A lower bound from overlapping impurity models for a C₁₄H₁₄ dianion with one hexagon in the Hubbard model

The neutral parent is C₁₄H₁₄, with the SMILES C=CC(=C)C1=CC(=C)C(=C)C(=C)C1=C. Its 14 carbons, numbered in that order, have one π orbital each, and the 14 bonds are 1–2–3–4, 5–6–7–8, 9–10, 11–12, 13–14, 3–5, 5–13, 7–9, 9–11 and 11–13. The Hamiltonian is H = −t Σ hᵢⱼ + U Σ nᵢ↑nᵢ↓, where hᵢⱼ = Σσ (c†ᵢσ cⱼσ + h.c.) hops along a bond. Here t = 1 and U = 1, so energies are in units of t.

We bound E₀, the lowest energy of this finite lattice model with 16 π electrons, by writing H as small impurity models plus free electrons.

Bounds are rounded outwards (lower ones down, upper ones up). Gaps and their percentages come from the printed numbers.

The Hückel levels are ±2.405, ±1.879, ±1.532, ±1.229, ±0.673, ±0.503 and ±0.347, so 16 free electrons close a shell below a gap of 0.156. The best determinant found, with Sᶻ = 1, gives −11.811 and a matrix-product state of bond dimension 320 gives E₀ ≤ −12.034. The difference, 0.223, serves as the correlation energy.

Let P be the spin-summed density matrix of free electrons at a temperature τ. For τ = 0.2, the best of seven tried for single atoms, the chemical potential is 0.36 and the occupations, each rounded from its full value, are over 1.99 (×4), 1.99, 1.97, 1.94, 1.04, 0.67, 0.35, 0.03, 0.01 and under 0.01 (×2). In P, atom i is tied to just one other orbital, its bath fᵢ ∝ Σ Pᵢⱼcⱼ over j ≠ i. Since n↑n↓ = 0.5(n − 1)² + 0.5(n − 1), we take from H, for each atom, the two-orbital piece 0.5(nᵢ − 1)² − vΣσ(c†ᵢσfᵢσ + h.c.) + a(nᵢ − 1) + b(Σσ f†ᵢσfᵢσ − 1), with fᵢ normalized. What remains has no interaction, and the lowest energies of all the parts add up to a lower bound, although the fᵢ overlap. A piece's lowest energy is taken over all electron numbers. Below, fᵢ is row i of 100P, rounded and without its smallest entries; v, a and b are tuned; and the slack is the piece's mean in the trial state less its bound.

atom | fᵢ ∝ | v | a | b | energy ≥ | slack
1 | 82c₂ − 24c₄ − 13c₅ − 8c₃ + 7c₆ + 6c₁₄ − 5c₈ + 3c₇ − 3c₁₀ | 0.31 | −0.41 | −0.24 | −0.4285 | 0.026
2 | 82c₁ + 46c₃ − 9c₆ − 8c₄ − 5c₁₃ + 3c₈ | 0.45 | −0.42 | −0.38 | −0.6846 | 0.023
3 | 69c₄ + 46c₂ + 44c₅ − 11c₁₄ − 8c₁ − 7c₇ − 6c₆ + 6c₈ + 5c₁₀ − 3c₁₁ | 0.43 | −0.47 | −0.38 | −0.6514 | 0.036
4 | 69c₃ − 24c₁ − 14c₆ − 12c₅ − 11c₁₃ + 11c₁₄ − 8c₂ + 6c₇ − 6c₁₀ + 5c₉ + 3c₈ + 3c₁₂ | 0.24 | −0.45 | −0.16 | −0.3208 | 0.052
5 | 61c₆ + 46c₁₃ + 44c₃ − 13c₁ − 13c₈ − 13c₁₄ − 12c₄ − 12c₉ − 8c₁₂ + 7c₁₀ − 6c₇ | 0.31 | −0.33 | −0.17 | −0.4273 | 0.053
6 | 61c₅ + 53c₇ − 18c₈ − 14c₄ − 14c₁₁ − 12c₁₄ − 11c₁₀ − 9c₂ + 8c₁₂ + 7c₁ − 6c₃ − 6c₁₃ | 0.22 | −0.34 | −0.14 | −0.2698 | 0.063
7 | 66c₈ + 53c₆ + 42c₉ − 11c₁₃ − 7c₃ − 7c₁₀ + 6c₄ − 6c₅ − 6c₁₂ + 6c₁₄ + 3c₁ | 0.48 | −0.32 | −0.19 | −0.7472 | 0.032
8 | 66c₇ − 19c₁₀ − 18c₆ − 13c₅ + 8c₁₄ − 7c₉ + 6c₃ − 6c₁₁ + 6c₁₃ − 5c₁ + 3c₂ + 3c₄ | 0.2 | −0.5 | −0.12 | −0.2730 | 0.060
9 | 71c₁₀ + 44c₁₁ + 42c₇ − 12c₅ − 9c₁₂ − 7c₈ − 7c₁₄ + 5c₄ | 0.45 | −0.49 | −0.4 | −0.6895 | 0.034
10 | 71c₉ − 21c₁₂ − 19c₈ − 11c₆ − 9c₁₁ + 7c₅ − 7c₇ − 7c₁₃ − 6c₄ + 5c₃ − 3c₁ + 3c₁₄ | 0.25 | −0.48 | −0.17 | −0.3430 | 0.032
11 | 70c₁₂ + 44c₉ + 43c₁₃ − 14c₆ − 9c₁₀ − 8c₁₄ − 6c₈ − 3c₃ | 0.42 | −0.46 | −0.36 | −0.6296 | 0.031
12 | 70c₁₁ − 21c₁₀ − 20c₁₄ − 9c₉ − 8c₅ + 8c₆ − 8c₁₃ − 6c₇ + 3c₄ | 0.25 | −0.48 | −0.17 | −0.3430 | 0.031
13 | 69c₁₄ + 46c₅ + 43c₁₁ − 11c₄ − 11c₇ − 8c₁₂ − 7c₁₀ − 6c₆ + 6c₈ − 5c₂ | 0.42 | −0.42 | −0.35 | −0.6280 | 0.032
14 | 69c₁₃ − 20c₁₂ − 13c₅ − 12c₆ − 11c₃ + 11c₄ + 8c₈ − 8c₁₁ − 7c₉ + 6c₁ + 6c₇ + 3c₁₀ | 0.24 | −0.48 | −0.16 | −0.3275 | 0.045

The 14 pieces add up to at least −6.7632. H's one-body matrix less theirs has eigenvalues e = −1.04440, −0.37133, −0.16847, 0.14115, 0.60327, 0.68649, 0.69766, 0.70161, 0.70445, 0.72213, 1.19879, 1.42125, 1.82822 and 2.31920, and the remainder is Σ e(n − 1) over those orbitals, plus (U/2)(16 − 14) = 1. With 16 electrons Σ e(n − 1) is at least −6.949, so E₀ ≥ 1 − 6.949 − 6.7632 = −12.7122. The 14 pieces' slacks add up to 0.550, which is 81% of the 0.6782 between this and the upper bound. The pieces take so much hopping that the gap at the Fermi level shrinks from 0.156 to almost nothing in the remainder.

With P unrounded, τ sets how far the baths reach. A piece can also be a bond with its baths (orthogonalized to it and each other), any one-body terms and tuned shares of U. Each bound is found and verified in about 0.9 s for atoms and 2.8 s for bonds, and gaps are shares of the correlation energy.

τ | neighbours' share of Σ Pᵢⱼ², i ≠ j | E₀ ≥ from 14 atoms | gap | E₀ ≥ from 14 bonds | gap
0.1 | 87% | −12.741 | 317% | −12.275 | 108%
0.2 | 90% | −12.695 | 296% | −12.278 | 109%
0.3 | 92% | −12.742 | 317% | −12.283 | 112%
0.5 | 95% | −12.873 | 376% | −12.320 | 128%
0.7 | 97% | −12.965 | 417% | −12.360 | 146%
1 | 99% | −13.046 | 454% | −12.398 | 163%
2 | 99.8% | −13.123 | 488% | −12.444 | 184%

Without baths, the bounds and gaps are −14.443 (1080%) for atoms, −13.445 (633%) for bonds, −13.006 (436%) for triples and −12.561 (236%) for connected sets of four. At best, −12.275 ≤ E₀ ≤ −12.034. At other U, the best of those temperatures give:

U | best determinant | E₀ ≤ | τ | E₀ ≥ from atoms | gap | τ | E₀ ≥ from bonds | gap
0.5 | −14.115 | −14.184 | 0.1 | −14.483 | 433% | 0.1 | −14.249 | 94%
2 | −7.431 | −8.252 | 0.3 | −9.581 | 162% | 0.5 | −8.747 | 60%
4 | −0.079 | −1.833 | 1 | −4.125 | 131% | 0.7 | −2.753 | 52%
8 | 10.495 | 8.467 | 2 | 5.142 | 164% | 2 | 7.112 | 67%